Frustrating spins 1 and 5/2 on a 6-site fragment of the face-centred cubic lattice

Sites 1, 2, 4, 5, 6 have spin s = 5/2; site 3 has spin s = 1. H = Σ J Sᵢ·Sⱼ over 7 bonds:
J = 2 on 1–6, 2–6
J = 1 on 3–4, 3–5, 3–6
J = x on 1–3, 2–3
As x rises from 0, bound the first point x* at which the ground state's total spin changes.

Bounds are rounded outwards (lower ones down, upper ones up), and the intercepts and slopes of the states' lines are rounded up. Percentages come from the printed bounds.

Write H = A + xB. For x ≤ 0, Lieb–Mattis applies to the sublattices {1,2,3} and {4,5,6}, of spins 2×5/2 + 1 = 6 and 3×5/2 = 15/2, so S = 3/2. Let E be the lowest energy with S = 3/2, and F that of the other 13 sectors. Certified diagonalization (0.2 s) gives, at x = 0:
S | multiplets | energy ≥ | slope ⟨B⟩ ≤
1/2 | 129 | −37.105 | 4.783
3/2 | 240 | −38.090 | 4.766
5/2 | 315 | −37.860 | 4.391
7/2 | 346 | −37.520 | 3.835
9/2 | 335 | −37.045 | 3.050
The 9 sectors left out have energy ≥ −36.389.

Split B into solvable pieces, with S(…) summing spins:
  S₃·S(1,2) ≥ −1×(5 + 1) = −6
So B ≥ −6. By Weyl, F ≥ −37.86 − 6x while E's state at x = 0 gives E ≤ −38.089 + 4.766x, so x* ≥ 0.229/10.766 ≥ 0.0212.

E and F are concave, so they lie above their chords and below their states' lines ⟨A⟩ + x⟨B⟩. The spin holds while one of E's lines is under F's chords, and has changed once one of F's lines is under E's chords. A coarse scan first finds the spin changed at x = 0.5, so start there.
x = 0.5: E ≥ −35.739 with line −38.048 + 4.62x, and F ≥ −36.349 (S = 13/2) with line −34.602 − 3.491x.
  −38.089 + 4.766x minus F's chord is −0.229 at 0 and 0.643 at 0.5, so x* ≥ 0.5×0.229/0.872 ≥ 0.13.
  −34.602 − 3.491x minus E's chord is 3.488 at 0 and −0.6085 at 0.5, so x* ≤ 0.5×3.488/4.0965 ≤ 0.43.
x = 0.3: E ≥ −36.671 with line −38.077 + 4.691x, and F ≥ −36.59 (S = 5/2) with line −37.8 + 4.038x.
  [0, 0.3] is safe: at worst, at 0.3, −36.669 < −36.590.
  −38.077 + 4.691x minus F's chord is −0.0797 at 0.3 and 0.6175 at 0.5, so x* ≥ 0.3 + 0.2×0.0797/0.6972 ≥ 0.32.
x = 0.4: E ≥ −36.203 with line −38.065 + 4.658x, and F ≥ −36.195 (S = 5/2) with line −37.735 + 3.854x.
  [0.3, 0.4] is safe: at worst, at 0.4, −36.201 < −36.195.
  −38.065 + 4.658x minus F's chord is −0.0068 at 0.4 and 0.613 at 0.5, so x* ≥ 0.4 + 0.1×0.0068/0.6198 ≥ 0.401.
  −37.735 + 3.854x minus E's chord is 0.0096 at 0.4 and −0.069 at 0.5, so x* ≤ 0.4 + 0.1×0.0096/0.0786 ≤ 0.413.
x = 0.42: E ≥ −36.1097 with line −38.0628 + 4.6506x, and F ≥ −36.1259 (S = 9/2) with line −36.5979 + 1.1241x.
  −38.0628 + 4.6506x minus F's chord is −0.00756 at 0.4 and 0.016352 at 0.42, so x* ≥ 0.4 + 0.02×0.00756/0.023912 ≥ 0.4063.
  −37.735 + 3.854x minus E's chord is 0.0096 at 0.4 and −0.00662 at 0.42, so x* ≤ 0.4 + 0.02×0.0096/0.01622 ≤ 0.4119.
x = 0.41: E ≥ −36.1562 with line −38.0643 + 4.6542x, and F ≥ −36.1557 (S = 5/2) with line −37.7271 + 3.8331x.
  [0.4, 0.41] is safe: at worst, at 0.41, −36.1560 < −36.1557.
  −38.0643 + 4.6542x minus F's chord is −0.000378 at 0.41 and 0.016364 at 0.42, so x* ≥ 0.41 + 0.01×0.000378/0.016742 ≥ 0.4102.
  −37.7271 + 3.8331x minus E's chord is 0.000671 at 0.41 and −0.007498 at 0.42, so x* ≤ 0.41 + 0.01×0.000671/0.008169 ≤ 0.4109.

So 0.4102 ≤ x* ≤ 0.4109. The width is 0.17% of the lower end, and Weyl's bound reached 5.2% of that end. Classical spins start to cant near 0.455. Further diagonalization finds a ground state with S = 5/2 at x = 0.412; S = 13/2 at x = 0.5, 1, 1.5, 2, 3, 5 and 10.